Order of two Bloch levels at Γ in a body-centred tetragonal lattice with space group I4̄m2

A particle in the infinite continuum has H = −∇² + V, with

V = 1.5 C₁ + 0.6 C₂
C₁ = cos x sin z − cos y sin z
C₂ = cos 2x sin 2z − cos 2y sin 2z

The coordinates are the phases bᵢ·r of the conventional cell's reciprocal basis, so ∇² = ∂x² + ∂y² + 0.75∂z², with energies in units of ħ²b₁²/2m. Reciprocal vectors G = (h, j, l) have integer entries with h + j + l even, and |G|² = h² + j² + 0.75l².

At Bloch vector k = (0, 0, 0), sector A is even under (x, y, z) → (−x, y, z) and (−y, x, −z). Sector B is even under (−y, −x, −z), and odd under (x, −y, z). Bound their lowest levels, E_A and E_B, and Δ = E_B − E_A.

Bounds are rounded outwards (lower ones down, upper ones up), and each term in a sum's upper bound is rounded up. Percentages, and bounds on Δ for this V, come from the printed numbers.

Term by term V ≥ −(1.5×2 + 0.6×2) = −4.2, and subdividing the cell proves V ≥ v = −3.01.

Sector A has symmetrized waves of kinetic energy 0, 1.75, 1.75, …, of which three are needed.

function | kinetic energy t | mean square
f₁ = 1 | 0 | 1
f₂ = cos x sin z − cos y sin z | 1.75 | 1/2
f₃ = cos 2x sin 2z − cos 2y sin 2z | 7 | 1/2

C₁f₁ = f₂
C₂f₁ = f₃
Vf₁ = 1.5 f₂ + 0.6 f₃

So f₁ has energy θ = 0, and squared couplings (after normalization) w₂ = 1.5²/2 = 1.125 and w₃ = 0.6²/2 = 0.18. W = V − v is nonnegative with mean 3.01 in f₁, so Cauchy–Schwarz gives W ≥ |Wf₁⟩⟨Wf₁|/⟨f₁, Wf₁⟩ (Aronszajn). This rank-one term lifts the lowest level of −∇² + v from −3.01 to at least E, for any E between that and the next level, −1.26, at which Σ w/(t + v − E) ≤ 3.01²/(E + 3.01) − 3.01. At E = −1.6 the left side is 1.125/0.34 + 0.18/5.59 ≤ 3.309 + 0.033 = 3.342 and the right is at least 3.415, so E_A ≥ −1.6. V averages 0 in f₂, so f₁ + u f₂ has energy (1.5 u + 0.875 u²)/(1 + 0.5 u²), and u = −0.67 gives E_A ≤ −0.49.

Sector B starts at t = 2, 5, 5.75, …, of which three are needed.

function | t | mean square
g₁ = sin x sin y | 2 | 1/4
g₂ = sin 2x sin y sin z − sin x sin 2y sin z | 5.75 | 1/4
g₃ = sin 3x sin y sin 2z − sin x sin 3y sin 2z | 13 | 1/4

C₁g₁ = (1/2) g₂
C₂g₁ = (1/2) g₃
Vg₁ = 0.75 g₂ + 0.3 g₃

Here θ = 2, and w₂ = 0.75² = 0.5625 and w₃ = 0.3² = 0.09. Now W has mean 3.01, and E = 1.57 lies between −1.01 and 1.99. The sum is 0.5625/1.17 + 0.09/8.42 ≤ 0.481 + 0.011 = 0.492, against 3.01²/2.58 − 3.01 ≥ 0.501, so E_B ≥ 1.57. V averages 0 in g₂, so g₁ + u g₂ has energy (2 + 1.5 u + 5.75 u²)/(1 + u²), and u = −0.19 gives E_B ≤ 1.86.

So far 2.06 ≤ Δ ≤ 3.46, which already puts A lower. Now let P project on a sector's n functions of least kinetic energy, listed above or not. Ritz's upper bound ignores the rest. Schur's lower bound keeps the couplings to them, but lowers V to −3.01 among them. Aronszajn's lowers W = V + 3.01 ≥ 0 to WP(PWP)⁻¹PW, and also bounds the second level, which Temple's inequality needs.

sector | n | Ritz (upper) | Schur | Aronszajn | Temple | (upper − best lower)/splitting | time
A | 1 | 0.00 | −1.88 | −1.60 | no bound | 63% | 5 ms
A | 3 | −0.50 | −1.60 | −1.18 | −21.14 | 27% | 5 ms
A | 7 | −0.670 | −0.734 | −0.727 | −0.856 | 2.2% | 5 ms
A | 16 | −0.7086 | −0.7125 | −0.7124 | −0.7331 | 0.15% | 6 ms
A | 36 | −0.711733 | −0.711797 | −0.711796 | −0.712477 | 0.0025% | 7 ms
A | 81 | −0.71178962 | −0.71178985 | −0.71178984 | −0.71179421 | 8.6×10⁻⁶% | 17 ms
B | 1 | 2.00 | 1.52 | 1.57 | no bound | 17% | 4 ms
B | 4 | 1.853 | 1.828 | 1.830 | 1.798 | 0.90% | 4 ms
B | 9 | 1.846 | 1.833 | 1.833 | 1.810 | 0.51% | 5 ms
B | 21 | 1.83677 | 1.83666 | 1.83666 | 1.83605 | 0.0043% | 6 ms
B | 47 | 1.83667569 | 1.83667496 | 1.83667496 | 1.83666721 | 2.9×10⁻⁵% | 11 ms

Hence 2.54846458 ≤ Δ ≤ 2.54846553, and A is lower. Among all the levels at this k (uncertified), E_A is band 1 and E_B is band 10.

First-order perturbation theory gives Δ = 2. Second order gives 0 − 1.125/1.75 − 0.18/7 ≈ −0.6686 for A, which is provably too high, by about 1.7% of |Δ|. For B it gives 2 − 0.5625/3.75 − 0.09/11 ≈ 1.8418, which is provably too high, by about 0.20% of |Δ|.

By Hellmann–Feynman, ⟨C⟩ is a level's slope in that term's amplitude. Every term has mean 0 in f₁ and g₁. The means in the converged states are uncertified, and the last column is proved.

term | mean in state A | in state B | Δ without the term
C₁ | −0.90 | −0.21 | [2.01, 2.02]
C₂ | −0.08 | −0.03 | [2.53, 2.54]